Replacing the long-range repulsion in 1,2-dihydro-1,2-azaborine by a short-range lower bound

The molecule is C₄H₆BN, with the SMILES B1C=CC=CN1. Its six heavy atoms, numbered in that order, have one π orbital each, and the six bonds are 1–2–3–4–5–6 and 1–6. The Hamiltonian is H = −t Σ hᵢⱼ + Σ εᵢnᵢ + U Σ nᵢ↑nᵢ↓ + Σ Vᵢⱼ(nᵢ − zᵢ)(nⱼ − zⱼ), where hᵢⱼ = Σσ (c†ᵢσ cⱼσ + h.c.) hops along a bond. Here t = 2.4 eV and U = 11.26 eV. The site energy εᵢ is 9 eV on boron 1, −10 eV on nitrogen 6, and 0 elsewhere. The core charge zᵢ is 0 on atom 1, 2 on atom 6, and 1 elsewhere. The geometry is idealized as flat, with bonds of 1.4 Å and regular rings. The last sum has each pair of atoms once. At r Å apart, Vᵢⱼ is Ohno's form U/√(1 + (Ur/14.4)²) rounded to 0.01 eV, which at the shortest distances gives 7.59 eV at 1.40 Å, 5.25 eV at 2.425 Å and 4.68 eV at 2.80 Å.

E₀ is the lowest energy of this finite Pariser–Parr–Pople model with six π electrons. How much of the repulsion can a short-range model keep, while staying below it as an operator?

Bounds are rounded outwards (lower ones down, upper ones up), and the uniform repulsion W is rounded down. Errors come from the printed numbers.

Up to one-body terms the repulsion is ½Σᵢⱼ Vᵢⱼnᵢnⱼ, with Vᵢᵢ = U. Its rows are:
atom 1: 11.26, 7.59, 5.25, 4.68, 5.25, 7.59
atom 2: 7.59, 11.26, 7.59, 5.25, 4.68, 5.25
atom 3: 5.25, 7.59, 11.26, 7.59, 5.25, 4.68
atom 4: 4.68, 5.25, 7.59, 11.26, 7.59, 5.25
atom 5: 5.25, 4.68, 5.25, 7.59, 11.26, 7.59
atom 6: 7.59, 5.25, 4.68, 5.25, 7.59, 11.26

Put xᵢ = nᵢ − ρᵢ, with ρ = (0.84, 0.83, 1.01, 0.98, 1.13, 1.21) rounded from the density of H's numerical ground state, so that Σxᵢ = 0; all eigenvalues below are on such neutral vectors. If V − W is positive semidefinite on them, dropping ½x·(V − W)x can only lower the energy. This is Onsager's argument, and it leaves the repulsion W and a one-body potential. The simpler model's ground state, tried in the full H, also gives an upper bound. A uniform on-site W can be as large as V's least eigenvalue, 1.900 eV, whose charge pattern is (0.41, −0.41, 0.41, −0.41, 0.41, −0.41). With W = 1.9 eV, the dropped term's mean in H's numerical ground state is spread over V's eigenvectors as follows.

eigenvalue v | ⟨x²⟩ along it | ½(v − 1.9)⟨x²⟩
1.900 | 0.8781 | 0.000
3.100 (2 modes together) | 1.0975 | 0.659
8.920 (2 modes together) | 0.4416 | 1.550

A small semidefinite program then chooses a W that is positive semidefinite on neutral vectors and makes that mean nearly least, and V − W ⪰ 0 is checked exactly after rounding. An on-site W tuned in the same way gave about the same mean as the uniform one, and is left out. The table has each entry where W isn't 0.

atom or pair | V | W up to one bond
1 | 11.26 | 4.13
2 | 11.26 | 6.55
3 | 11.26 | 4.08
4 | 11.26 | 4.25
5 | 11.26 | 6.55
6 | 11.26 | 3.94
1–2 | 7.59 | 2.28
1–6 | 7.59 | 0.94
2–3 | 7.59 | 2.19
3–4 | 7.59 | 1.08
4–5 | 7.59 | 2.28
5–6 | 7.59 | 2.19

Each interacting model's energy is certified by Cholesky factorization in every spin sector, in about 0.09 s. The best determinant found gives −22.523 eV, which is 0.762 eV above the last row's upper bound. Errors are measured from that bound, as shares of this correlation energy.

W | largest eigenvalue of V − W | dropped term's mean in H's state | Σ⟨nᵢ↑nᵢ↓⟩ in the simpler model | E₀ ≥ | E₀ ≤ | lower bound's error
none (Hartree) | 8.92 | 4.505 | 1.52 | −28.451 | −22.497 | 678%
uniform on-site | 7.02 | 2.209 | 1.38 | −25.789 | −22.906 | 329%
up to one bond | 3.82 | 0.757 | 1.32 | −24.089 | −23.233 | 106%
all of V | 0.00 | 0.000 | 1.27 | −23.286 | −23.285 | –

Cutting V off in the fluctuations x, while keeping the one-body potential, isn't safe. Taking U alone or U and the bonds' Vᵢⱼ as W leaves least eigenvalues of −9.36 and −9.93 eV in V − W, and gives energies of about −16.699 and −26.600 eV, the first of which is above E₀.